Free energy of the spin-½ Heisenberg antiferromagnet on the Lieb lattice with two types of bond at T = 4

The infinite Lieb lattice has sites A, B and C in each cell (x,y). With a bare letter meaning cell 0, the bonds of type 1 are the translates of A–B, A–B(−1,0) and A–C; those of type 2 are the translates of A–C(0,−1). Each site has Pauli matrices σ = (X, Y, Z), and H is the sum of σᵢ·σⱼ over bonds of type 1 and (1/2) σᵢ·σⱼ over bonds of type 2. Bound f = −T ln tr e^(−H/T) per site.

Bounds are rounded outwards (lower ones down, upper ones up). Gaps and their scale Δ come from the printed numbers, and Δ is rounded up.

Cover the lattice with copies of a tile of N sites. The product of their Gibbs states gives Nf ≤ −T ln tr e^(−H_tile/T) + ⟨cut bonds⟩ (Gibbs–Bogoliubov).

The tile 1 = A, 2 = B, 3 = C has these levels.
total spin 1/2: −4, 0
total spin 3/2: 2
The trace is 2e^(1) + 2 + 4e^(−1/2) ≈ 9.8627, and the cut bonds average zero, so f ≤ −3.0516.

The tile 1 = B(−1,0), 2 = A, 3 = B, 4 = C, 5 = A(1,0), 6 = C(1,0), repeated by (2,0) and (0,1), has these levels.
total spin 0: the characteristic polynomial has the factor E³ + 9E² − E − 89, and the levels are −7.585, −3 − 2√3, −4.205, −3 + 2√3, 2.790
total spin 1: the characteristic polynomial has the factor E⁵ + 7E⁴ − 26E³ − 86E² + 89E + 207, and the levels are −8.751, −5, −1 − 2√2, −2.335, −1.458, −1, −1 + 2√2, 1.913, 3.632
total spin 2: the characteristic polynomial has the factor E³ − 3E² − 13E + 31, and the levels are −3.429, −1, 2.078, 3, 4.350
total spin 3: 5
With them unrounded, the trace is 3e^(2.19) + e^(1.90) + e^(1.62) + 3e^(5/4) + e^(1.05) + … ≈ 106.72, so f ≤ −3.1134.

These are the bounds from the tiles found to keep the most squared coupling, with times that leave out that search.
N | bonds kept | f ≤ | time
3 | 2 of 4 | −3.0516 | <0.01 s
6 | 5 of 8 | −3.1134 | <0.01 s
9 | 8 of 12 | −3.1341 | 0.03 s
12 | 11 of 16 | −3.1445 | 1 s

Now order the sites by y, then x, then letter. Give each a shield, a few earlier sites, and let h be its bonds to earlier sites. By strong subadditivity, f is at least the mean over sites of ⟨h⟩ − T[S(site and shield) − S(shield)]. Each term alone is at least −T ln λmax(R), where R is e^(−h/T) traced over the site.
A has the earlier neighbours B(−1,0), C(0,−1), and R has eigenvalues 2.061, 2.354 (×3). Its shield then grows by C(1,−1), C(2,−1), C(−1,0), C(3,−1).
B has the earlier neighbour A, and R = 2.227. Its shield then grows by C(1,−1), C(2,−1), C(3,−1), C(4,−1), C(−1,0).
C has the earlier neighbour A, and R = 2.227. Its shield then grows by C(−1,0), C(−2,0), B, C(1,−1), C(−3,0).
So −(4/3) ln(2.354 × 2.227 × 2.227) gives f ≥ −3.28. The Markov entropy decomposition instead minimizes that mean over density matrices that agree wherever their images under H's symmetries overlap, with shields grown to k sites. Its gap to the best tiling's f ≤ −3.1445 is given relative to Δ = 0.454, the most that the best lower bound lets f lie below −T ln 2.
k | unknown averages | f ≥ | gap/Δ | time
1 | 4 | −3.2681 | 27% | 0.1 s
2 | 7 | −3.2366 | 20% | 0.1 s
3 | 23 | −3.2341 | 20% | 0.1 s
4 | 72 | −3.2268 | 18% | 0.3 s
5 | 291 | −3.2263 | 18% | 1 s
6 | 1049 | −3.2263 | 18% | 8 s

These are some uncertified averages in the density matrices that attain those bounds, with a dash where none of them holds the sites.
average | k = 1 | k = 2 | k = 6
⟨XX⟩ on A, B | −0.304 | −0.300 | −0.290
⟨XX⟩ on A, C | −0.300 | −0.300 | −0.284
⟨XX⟩ on A, C(0,−1) | −0.237 | −0.142 | −0.132
⟨ZZ⟩ on B(−1,0), C(0,−1) | 0.321 | 0.065 | 0.030
⟨ZZ⟩ on A, C(1,−1) | – | −0.159 | −0.008
⟨ZZ⟩ on C, C(−1,0) | – | 0 | 0.005
⟨ZZ⟩ on A, C(−1,0) | – | 0 | −0.015

For comparison, the high-temperature series −T ln 2 − (13/8)T⁻¹ − (25/24)T⁻² + (123/64)T⁻³ is no bound. It is set beside the bounds on f here.
T | k = 4 ≥ | tiles ≤ | series
16 | −11.196 | −11.179 | −11.196
8 | −5.763 | −5.728 | −5.761
4 | −3.227 | −3.144 | −3.214
2 | −2.292 | −2.074 | −2.219
1 | −2.166 | −1.723 | −1.438